E⊗e Jahn–Teller model with spin–orbit splitting: bounds on ⟨b†b⟩

A doublet (σz = ±1, σ₊ = σ₋† = |↑⟩⟨↓|) couples to the two circular components a and b of an untruncated vibration. In units of a's quantum,
H = a†a + b†b + 0.25σz + 1.5(aσ₊ + a†σ₋) + 1.5(b†σ₊ + bσ₋).
Enclose ⟨b†b⟩ in the lowest of the states that H connects to |0,0,↓⟩ (no quanta in a, none in b).

Bounds are rounded outwards (lower ones down, upper ones up), and pivots are rounded down. Widths come from the printed numbers.

aσ₊ annihilates |0,0,↓⟩, and b†σ₊ and a†σ₋ alternately generate |0,0,↓⟩, |0,1,↑⟩, |1,1,↓⟩, |1,2,↑⟩, |2,2,↓⟩, …. In this chain d(n) = ⟨n|H|n⟩ and β(n) = ⟨n−1|H|n⟩², counting sites from 0.
|j,j,↓⟩: d(2j) = j + j − 0.25 = 2j − 0.25, β(2j) = 2.25j.
|j,j+1,↑⟩: d(2j+1) = j + (j+1) + 0.25 = 2j + 1.25, β(2j+1) = 2.25(j+1).
Thus d = −0.25, 1.25, 1.75, 3.25, 3.75, 5.25, 5.75, 7.25, … and β = 0, 2.25, 2.25, 4.5, 4.5, 6.75, 6.75, 9, ….

The lowest state is a trial state for H + εb†b, whose lowest level therefore obeys E(ε) ≤ E(0) + ε⟨b†b⟩. So E(0) is needed from above, and E(±ε) from below. The state ψ = (100, −87, 62, −36, 18, −8, 3, −1) has Σψ² = 23107 and Σdψ² = −2500 + 9461.25 + 6727 + 4212 + 1215 + 336 + 51.75 + 7.25 = 19510.25, and the links subtract 2(8700√2.25 + 5394√2.25 + 2232√4.5 + 648√4.5 + 144√6.75 + 24√6.75 + 3√9) ≥ 55391.7, so ⟨H⟩ ≤ (19510.25 − 55391.7)/23107 ≤ −1.5528. Its own value of b†b, (7569 + 3844 + 2592 + 648 + 192 + 27 + 4)/23107 ≈ 0.644, is no bound.

For ε = 0.05, d(2j) = 2.05j − 0.25 and d(2j+1) = 2.05j + 1.3. For any weight q > 0, a link can lower the energy by at most qψ(n)² + (β/q)ψ(n−1)², by a completed square. So H ≥ diag R, with R(n) = d(n) − q(n) − β(n+1)/q(n+1) and q(0) = 0. The weights q(2j) = 1.5j and q(2j+1) = 1.5(j+1) give
R(2j) = 2.05j − 0.25 − 1.5j − 1.5 = 0.55j − 1.75,
R(2j+1) = 2.05j + 1.3 − 1.5(j+1) − 1.5 = 0.55j − 1.7.
Beyond site 7, R(n) ≥ R(8) = 0.45 ≥ x = −1.5217, so there the pivots of H − x, eliminated inwards by p(n) = d(n) − x − β(n+1)/p(n+1), are at least q(n). From q(8) = 6, rounding down:
p(7): 8.9717 − 9/6 → 7.4717
p(6): 7.4217 − 9/7.4717 → 6.2171
p(5): 6.9217 − 6.75/6.2171 → 5.8359
p(4): 5.3717 − 6.75/5.8359 → 4.215
p(3): 4.8717 − 4.5/4.215 → 3.804
p(2): 3.3217 − 4.5/3.804 → 2.1387
p(1): 2.8217 − 2.25/2.1387 → 1.7696
p(0): 1.2717 − 2.25/1.7696 → 0.0002
All are positive, so E(0.05) ≥ −1.5217.

For ε = −0.05, d(2j) = 1.95j − 0.25 and d(2j+1) = 1.95j + 1.2. The same q gives R(2j) = 0.45j − 1.75 and R(2j+1) = 0.45j − 1.8. Beyond site 7, R(n) ≥ R(9) = 0 ≥ x = −1.5862, and from q(8) = 6:
p(7): 8.6362 − 9/6 → 7.1362
p(6): 7.1862 − 9/7.1362 → 5.925
p(5): 6.6862 − 6.75/5.925 → 5.5469
p(4): 5.2362 − 6.75/5.5469 → 4.0193
p(3): 4.7362 − 4.5/4.0193 → 3.6166
p(2): 3.2862 − 4.5/3.6166 → 2.0419
p(1): 2.7862 − 2.25/2.0419 → 1.6842
p(0): 1.3362 − 2.25/1.6842 → 0.0002
So E(−0.05) ≥ −1.5862.

Hence ⟨b†b⟩ ≥ (−1.5217 + 1.5528)/0.05 = 0.622 and ⟨b†b⟩ ≤ (−1.5528 + 1.5862)/0.05 = 0.668. With more digits in the energies, and ⟨b†b⟩ ≈ 0.644 as the scale:
last site kept | ε | lower | upper | width/⟨b†b⟩
3 | ±0.1 | −0.07 | 1.40 | 2.3
3 | ±0.01 | −6.4 | 7.8 | 22
3 | ±0.001 | −70 | 72 | 220
7 | ±0.1 | 0.616 | 0.676 | 0.093
7 | ±0.01 | 0.630 | 0.659 | 0.045
7 | ±0.001 | 0.53 | 0.76 | 0.36
13 | ±0.1 | 0.617 | 0.675 | 0.090
13 | ±0.01 | 0.6416 | 0.6474 | 0.0090
13 | ±0.001 | 0.64416 | 0.64474 | 9.0e-4

The curvature −E″(0) ≈ 0.57 adds about 0.57|ε| to the width at small ε, while errors in the energies are divided by |ε|. From the row with last site 13 and ε = ±0.001, 0.64416 ≤ ⟨b†b⟩ ≤ 0.64474.